Bounds on BH₃⁶⁺ (60° rhombus, R = 1.25 bohr) carried over from other molecules

Two electrons move in the continuum around fixed nuclei: B, H(1), H(2) and H(3) go round a rhombus of side R, whose angle at B is 60°, where R = 1.25. In atomic units Ĥ = h₁ + h₂ + 1/r₁₂, with h = −∇²/2 − 5/r_B − 1/r_H(1) − 1/r_H(2) − 1/r_H(3). Energies omit the nuclear repulsion, 3·1/1.25 + 2·5/1.25 + 5/2.165 ≈ 12.709. The point group is C2v, with B at (0, 0, 0.54), H(1) at (0, 0.63, −0.54), H(2) at (0, 0, −1.62) and H(3) at (0, −0.63, −0.54). How well do certified results for other charges and sizes bound the energy E of its lowest singlet and triplet, with no new integral?

Bounds are rounded outwards (lower ones down, upper ones up), with L/κ and its weighted sum rounded down and the cost of missing charge up. Percentages come from the printed numbers.

Let another molecule have the certified lower bound L, and fit on some of these centres when enlarged κ times. Scaling gives κT − ΣZ/r + 1/r₁₂ ≥ L/κ with its charges Z, where T is the kinetic energy. Averaging over equivalent placings shares those charges out. From a library of solved molecules of comparable charge and size, a linear program picks some, with weights w that use no more repulsion than Ĥ has (Σw ≤ 1), and leave a share t = 1 − Σwκ ≥ 0 of T. If charges totalling z are missing once w is rounded down, they and tT are bounded like a hydrogenic atom, which costs z²/t for singlets and 5z²/(8t) for triplets. Then E is at least Σ wL/κ less that cost. Each row names a molecule, its charges and the centres that it is put on, and κ is the first two centres' distance here over that in the molecule (rounded up if irrational). The linear program is run with molecules of up to two, three and then four centres, and a run is left out if it closes under a tenth of the remaining gap to the direct upper bound below.

singlets of diatomics | L | κ | Z at B | Z at H(1) | Z at H(2) | L/κ | w
BeLi⁵⁺ (4, 3) on B, H(2) | −16.063 | 2.165064/2.5 ≈ 0.86603 | 4 | 0 | 3 | −18.548 | 0.331
BHe⁵⁺ (5, 2) on B, H(1) | −25.252 | 1.25/1.25 = 1 | 5 | 1 | 0 | −25.252 | 0.493
BLi⁶⁺ (5, 3) on B, H(1) | −28.180 | 1.25/1 = 1.25 | 5 | 1.5 | 0 | −22.544 | 0.01
NC¹¹⁺ (7, 6) on B, H(1) | −56.939 | 1.25/1 = 1.25 | 7 | 3 | 0 | −45.552 | 0.163
OBe¹⁰⁺ (8, 4) on B, H(2) | −65.566 | 2.165064/1.25 ≈ 1.73206 | 8 | 0 | 4 | −37.855 | 0.001
weighted sum |  | 0.99763799 | 4.988 | 0.997 | 0.997 | −26.2769 | 0.998

With z = 0.012 + 2·0.003 + 0.003 and t = 0.00236201, E ≥ −26.2769 − 0.1868 = −26.4637.

singlets of up to three centres | L | κ | Z at B | Z at H(1) | Z at H(2) | L/κ | w
BeHe⁴⁺ (4, 2) on B, H(2) | −14.991 | 2.165064/3 ≈ 0.72169 | 4 | 0 | 2 | −20.773 | 0.211
BHe⁵⁺ (5, 2) on B, H(1) | −25.252 | 1.25/1.25 = 1 | 5 | 1 | 0 | −25.252 | 0.243
OBe¹⁰⁺ (8, 4) on B, H(2) | −65.566 | 2.165064/1.25 ≈ 1.73206 | 8 | 0 | 4 | −37.855 | 0.076
FLi¹⁰⁺ (9, 3) on B, H(2) | −80.335 | 2.165064/1.25 ≈ 1.73206 | 9 | 0 | 3 | −46.382 | 0.09
BeHe₂⁶⁺ (4, 2, 2) on B, H(1), H(3) | −19.072 | 1.25/1.5 = 5/6 | 4 | 2 | 0 | −22.887 | 0.378
weighted sum |  | 0.99779855 | 4.989 | 0.999 | 0.996 | −26.2220 | 0.998

With z = 0.011 + 2·0.001 + 0.004 and t = 0.00220145, E ≥ −26.2220 − 0.1313 = −26.3533. From above, the library's best singlet trial function for this shape, that of BeH₃⁵⁺ (4, 1, 1, 1) on B, H(1), H(2), H(3), with κ = 1, has T ≤ 13.512, 1/r₁₂ ≤ 2.169 and Σ1/r ≥ 7.317 at B, 1.648 at H(1)/H(3) and 0.942 at H(2), so E ≤ 13.512 + (2.169 − 5·7.317 − 2·1.648 − 0.942) ≤ −25.142.

triplets of diatomics | L | κ | Z at B | Z at H(1) | Z at H(2) | L/κ | w
BeHe⁴⁺ (4, 2) on B, H(2) | −11.689 | 2.165064/3 ≈ 0.72169 | 4 | 0 | 2 | −16.197 | 0.196
BeLi⁵⁺ (4, 3) on B, H(1) | −17.246 | 1.25/1.25 = 1 | 4 | 1.5 | 0 | −17.246 | 0.257
BLi⁶⁺ (5, 3) on B, H(1) | −21.731 | 1.25/1.5 = 5/6 | 5 | 1.5 | 0 | −26.078 | 0.371
B₂⁸⁺ (5, 5) on B, H(1) | −34.001 | 1.25/1 = 1.25 | 5 | 2.5 | 0 | −27.201 | 0.022
OBe¹⁰⁺ (8, 4) on B, H(2) | −49.039 | 2.165064/1.25 ≈ 1.73206 | 8 | 0 | 4 | −28.313 | 0.151
weighted sum |  | 29899769/30000000 | 4.985 | 0.997 | 0.996 | −22.1555 | 0.997

With z = 0.015 + 2·0.003 + 0.004 and t = 100231/30000000, E ≥ −22.1555 − 0.1170 = −22.2725.

triplets of up to three centres | L | κ | Z at B | Z at H(1) | Z at H(2) | L/κ | w
LiH₂³⁺ (3, 1, 1) on B, H(1), H(2) | −6.839 | 1.25/2.5 = 0.5 | 3 | 0.5 | 1 | −13.678 | 0.2
BHe⁵⁺ (5, 2) on B, H(2) | −17.661 | 2.165064/2 ≈ 1.08254 | 5 | 0 | 2 | −16.315 | 0.024
NHe⁷⁺ (7, 2) on B, H(2) | −32.697 | 2.165064/1.5 ≈ 1.44338 | 7 | 0 | 2 | −22.654 | 0.224
FLi¹⁰⁺ (9, 3) on B, H(2) | −55.059 | 2.165064/1.25 ≈ 1.73206 | 9 | 0 | 3 | −31.789 | 0.1
BeHe₂⁶⁺ (4, 2, 2) on B, H(1), H(3) | −16.367 | 1.25/1.5 = 5/6 | 4 | 2 | 0 | −19.641 | 0.449
weighted sum |  | 37375153/37500000 | 4.984 | 0.998 | 0.996 | −20.1994 | 0.997

With z = 0.016 + 2·0.002 + 0.004 and t = 124847/37500000, E ≥ −20.1994 − 0.1082 = −20.3076. From above, the library's best triplet trial function for this shape, that of BeH₃⁵⁺ (4, 1, 1, 1) on B, H(1), H(2), H(3), with κ = 1, has T ≤ 10.025, 1/r₁₂ ≤ 0.786 and Σ1/r ≥ 4.891 at B, 2.085 at H(1)/H(3) and 1.394 at H(2), so E ≤ 10.025 + (0.786 − 5·4.891 − 2·2.085 − 1.394) ≤ −19.208.

Solving this system directly shows the losses. In brackets is each bound's distance from the direct upper bound, relative to the ionization energy (the ion's ground energy, from a separate trial function, less this level's upper bound: −14.569 + 26.173 = 11.604 for ¹A₁, −14.569 + 19.776 = 5.207 for ³A₁):

spin | direct enclosure | direct, without electron repulsion | carried lower bounds | carried upper bound
singlet | [−26.1737236, −26.1737088] | −29.146 (26%) | −26.4637 (2.5%), −26.3533 (1.5%) | −25.142 (8.9%)
triplet | [−19.777140, −19.776885] | −20.738 (18%) | −22.2725 (48%), −20.3076 (10%) | −19.208 (11%)

The carried bounds alone put the triplet at least 4.8344 above the singlet.